The magnetization curve of a spin-(½, 3/2) Heisenberg strip with two sites, two hexagons and one octagon per cell

Each cell n ∈ ℤ has spins aₙ and bₙ of lengths ½ and 3/2 (ħ = 1), and

H = H₀ − h Sᶻ_total, with H₀ = Σₙ [aₙ·bₙ + aₙ·bₙ₊₁ + bₙ·aₙ₊₂].

Bound M, the ground state's Sᶻ per cell, for h ≥ 0.

Bounds on energies, M and h are rounded outwards (lower ones down, upper ones up). Widths come from the printed bounds.

Let e(h) be the ground-state energy per cell. At h = 3.5, the translates of

K = 0.75 a₁·b₁ + 0.25 a₂·b₂ + a₁·b₂ + b₁·a₃ − 1.5 aᶻ₁ − 0.25 aᶻ₂ − 1.75 aᶻ₃ − 2.5 bᶻ₁ − bᶻ₂

add up to H. The lowest sectors of K begin at −5.337 for total Sᶻ = ½ (26 states), −6.5761 for 3/2 (20), −6.538 for 5/2 (12) and −6.398 for 7/2 (5). So e(3.5) ≥ −6.577.

Below, L ≤ e comes in the same way from clusters of up to eight spins, with optimized weights. These are separate certificates, which are not printed, and L(3.5) = −6.249 improves on the bound from K. A matrix-product state with ⟨H₀⟩ ≤ ε and magnetization m (both rounded safely) gives e ≤ U = ε − hm, rounded up. Reversing all spins shows that M ≥ 0 for h > 0. A ground state at h is a trial state at h′, so (h′ − h)M ≤ U(h) − L(h′), and the best h′ on each side gives the last column. A cluster certificate proves M = 2 for h > 6.001.

h | ε | m | U | L | proved M
0 | −2.6918 | 1 | −2.6918 | −2.748 | within ±1.02
0.5 | −2.6918 | 1 | −3.1918 | −3.243 | 0.88 to 1.02
1 | −2.6918 | 1 | −3.6918 | −3.742 | 0.943 to 1.023
1.5 | −2.6918 | 1 | −4.1918 | −4.242 | 0.962 to 1.029
2 | −2.6918 | 1 | −4.6918 | −4.742 | 0.971 to 1.039
2.5 | −2.6918 | 1 | −5.1918 | −5.243 | 0.977 to 1.058
3 | −2.6918 | 1 | −5.6918 | −5.745 | 0.98 to 1.09
3.5 | −2.6918 | 1 | −6.1918 | −6.249 | 0.98 to 1.18
4 | −2.1805 | 1.1331 | −6.7129 | −6.781 | 0.99 to 1.40
4.5 | −1.4032 | 1.316 | −7.3252 | −7.409 | 1.08 to 1.55
5 | −0.5044 | 1.5051 | −8.0299 | −8.104 | 1.24 to 1.70
5.5 | 0.5843 | 1.7123 | −8.8333 | −8.87501 | 1.45 to 1.84
6 | 2.25001 | 2 | −9.74999 | −9.75001 | 1.74 to 2
6.5 | 2.25 | 2 | −10.75 | −10.75 | 2

The trial energy −2.6918 − h exceeds L(0) by at most 0.0562 and L(4) by at most 0.0892, so 1 − 0.0562/h ≤ M ≤ 1 + 0.0892/(4 − h) in between. For 0.875 ≤ h ≤ 2.625, this keeps M within 0.93 to 1.07, where 1 is 1/2 of saturation. The trial state at h = 0 has, averaged over n, ⟨aᶻₙ⟩ = −0.409, ⟨bᶻₙ⟩ = 1.409, ⟨aₙ·bₙ⟩ = −0.899, ⟨aₙ·bₙ₊₁⟩ = −0.897 and ⟨bₙ·aₙ₊₂⟩ = −0.895.

At h = 2, the rows 0 and 3.5 give (−2.748 + 4.6918)/2 ≤ M ≤ (−4.6918 + 6.249)/1.5. That interval depends on the cluster (a run of sites in the order a₁, b₁, a₂, …) as follows.

best of up to three clusters of each length, by the sum of both L | L(0) | L(3.5) | M(2) | width, as a part of saturation | time
b₁…b₃ | −3.073 | −6.6 | 0.80 to 1.28 | 24% | 0.1 s
a₁…b₃ | −3.057 | −6.556 | 0.81 to 1.25 | 22% | 0.3 s
b₁…b₄ | −2.749 | −6.429 | 0.97 to 1.16 | 9.5% | 1 s
first table (up to 8 spins) | −2.748 | −6.249 | 0.971 to 1.039 | 3.4% | 3 s

The rounded table can't prove an exactly flat plateau, but it limits how wide one can be. A state of magnetization M has ⟨H₀⟩ ≥ L + hM for every row of the first table. To be a ground state it must lie at or below every trial energy, which is possible only between the fields listed here for chosen values of M.

M | ⟨H₀⟩ ≥ | lowest h | highest h
0 | −2.748 | 0 | (−2.6918 + 2.748)/1 ≤ 0.06
1 | −2.742 | 0 | (−2.1805 + 2.742)/(1.1331 − 1) ≤ 4.22